Is there a complete gap above band 1 of a centred rectangular lattice with plane group cm?

An atom in the infinite continuum has H = −∇² + V with

V = −0.6 cos x cos y − 0.8 cos x sin y + 0.3 sin 2y.

The coordinates are the phases bᵢ·r of the conventional cell's reciprocal basis, so ∇² = ∂x² + 0.5∂y², with energies in units of ħ²b₁²/2m. Reciprocal vectors G = (h, j) have integer entries with h + j even, and |G|² = h² + 0.5j². Bound Δ = min E₂(k) − max E₁(k), over the whole Brillouin zone of the primitive cell.

Bounds are rounded outwards (lower ones down, upper ones up), and squared distances are rounded up. Percentages and bounds on Δ come from the printed numbers, unless marked “before rounding” or “by slope”.

Term by term V ≥ −(0.6×1 + 0.8×1 + 0.3×1) = −1.7, and subdividing the cell proves V ≥ v = −0.801. Treated as separate oscillators (uncertified), the wells give Δ ≈ 0.89.

well at (in units of π) | per primitive cell | V | curvatures κ | quanta √(2κ) | lowest level
(0, 1/2) | 1 | −0.800 | 0.400, 0.800 | 0.894, 1.26 | 0.277

Symmetry and time reversal leave 1/4 of the zone, a quadrilateral with corners Γ = (0, 0), (0, 1), (3/4, 0) and (1/4, 1), where |k|² ≤ 9/16. Plane waves up to a cutoff give upper bounds. On the rest H(k) ≥ d(G) = (|G| − |k|max)² − 0.801. If every d exceeds 1.3, subtracting Σ V|G⟩⟨G|V/(d − 1.3) over them (Schur) gives a lower matrix, whose levels below 1.3 are lower bounds at every k. Where a coarse search puts the edges, the two matrices give:

G² up to | waves | least d | E₁ at (0, 1) | E₂ at (0, 1)
4 | 9 | (√5.5 − 0.750)² − 0.801 ≈ 1.7 | [0.1054, 0.2579] | [0.2764, 0.3511]
9.5 | 23 | (√12 − 0.750)² − 0.801 ≈ 6.6 | [0.242838, 0.242931] | [0.32965, 0.32977]
22 | 51 | (√24 − 0.750)² − 0.801 ≈ 16.4 | [0.2428696, 0.2428698] | [0.3296888, 0.3296889]

With 51 waves, the symmetry points and corners show that Δ ≤ 0.3297 − 0.2428 = 0.0869:

k | levels for V = 0 | E₁ | E₂
Γ | 0, 3/2 (×4) | [−0.1502, −0.1501] | [1.1859, 1.1860]
(1/2, 1/2) | 3/8 (×2) | [0.0611, 0.0612] | [0.4262, 0.4263]
(0, 1) | 1/2 (×2) | [0.2428, 0.2429] | [0.3296, 0.3297]
(3/4, 0) | 9/16 (×3) | [0.1983, 0.1984] | [0.3725, 0.3726]

In between, use that H(k) − |k|² is affine in k. Cut the domain into six cells and freeze the lowest state of each centre. Its energy is at least E₁ and convex in k, so the corners prove E₁ ≤ 0.2972:

corners | top Ritz value there
Γ, (0, 1/2), (1/8, 1/2) | −0.1433, −0.0366, −0.0233
Γ, (1/2, 1/2), (1/8, 1/2) | −0.1264, 0.1690, −0.0254
Γ, (3/4, 0), (1/2, 1/2) | −0.0764, 0.2972, 0.1400
(0, 1/2), (0, 1), (1/8, 1/2) | −0.0348, 0.2929, −0.0237
(1/8, 1/2), (0, 1), (1/4, 1) | −0.0005, 0.2841, 0.2950
(1/8, 1/2), (1/2, 1/2), (1/4, 1) | 0.0324, 0.0954, 0.2706

For E₂, cut the domain afresh, and in each cell add to the lower matrix a large multiple of the projector on the centre's lowest state. That has rank one, so the least eigenvalue μ is still at most E₂. For any point c, μ − |k − c|² is concave in k, so its least value at the corners bounds the whole cell. With rounded entries this gives E₂ ≥ 0.2894:

corners | μ there | c | squared distance to c | least difference
Γ, (0, 1), (1/8, 1/2) | 1.1765, 0.2894, 0.6962 | (0, 1) | 0.5000, 0, 0.1407 | 0.2894
Γ, (1/2, 1/2), (1/8, 1/2) | 1.1794, 0.3299, 0.6967 | (1/2, 1/2) | 0.3750, 0, 0.1407 | 0.3299
Γ, (3/4, 0), (1/2, 1/2) | 1.1782, 0.3651, 0.3506 | (0.62, 0.27) | 0.4209, 0.0534, 0.0409 | 0.3097
(1/16, 3/4), (0, 1), (1/4, 1) | 0.4893, 0.3108, 0.3250 | (0.1, 1) | 0.0327, 0.0100, 0.0225 | 0.3008
(1/8, 1/2), (1/16, 3/4), (1/4, 1) | 0.6866, 0.5092, 0.2980 | (1/4, 1) | 0.1407, 0.0665, 0 | 0.2980
(1/8, 1/2), (1/2, 1/2), (1/4, 1) | 0.6532, 0.4014, 0.3138 | (0.32, 0.87) | 0.1065, 0.1009, 0.0134 | 0.3004

Conversely, E₁ ≥ 0.2428696 at (0, 1) and E₂ ≤ 0.3296889 there too, so Δ ≤ 0.0868193. The slack is the distance to that, as a share of its size. Now bisect the worst cell repeatedly, each half keeping its parent's bound if that is better. Here the corner values and distances aren't rounded. For comparison, the last column uses only that √(E + 0.801) has slope at most 1 in k, with at least as many cells.

cells | max E₁ ≤ | min E₂ ≥ | Δ ≥ | slack | time | Δ ≥, by slope
2 + 2 | 0.3370 | 0.1363 | −0.2007 | 331% | 14 ms | −1.4780
6 + 6 | 0.2972 | 0.2894 | −0.0078 | 109% | 57 ms | −0.7486
24 + 24 | 0.2536 | 0.3201 | 0.0665 | 23% | 0.2 s | −0.2741
100 + 100 | 0.242883 | 0.329686 | 0.086803 | 0.019% | 1.0 s | −0.0012

So 0.086803 ≤ Δ ≤ 0.0868193, and the gap is complete. Before rounding, the cutoff's uncertainty in the two levels behind the upper bound makes up under 1% of this interval. Discarding the cells whose bounds rule them out puts the maximum within 0.013 of (0, 1) and the minimum within 0.0052 of (0, 1), up to symmetry. The oscillator estimate is about 10 times the gap.

The same proof at other depths gives:

V scaled by | max E₁ | min E₂ | Δ
0.25 | [0.4956, 0.4957] | [0.4239, 0.4240] | [−0.0718, −0.0716]
0.5 | [0.4198, 0.4201] | [0.4468, 0.4469] | [0.0267, 0.0271]
0.75 | [0.3360, 0.3361] | [0.3935, 0.3936] | [0.0574, 0.0576]
1 | [0.2428696, 0.242883] | [0.329686, 0.3296889] | [0.086803, 0.0868193]

The gap opens between 0.25 and 0.5 times this depth.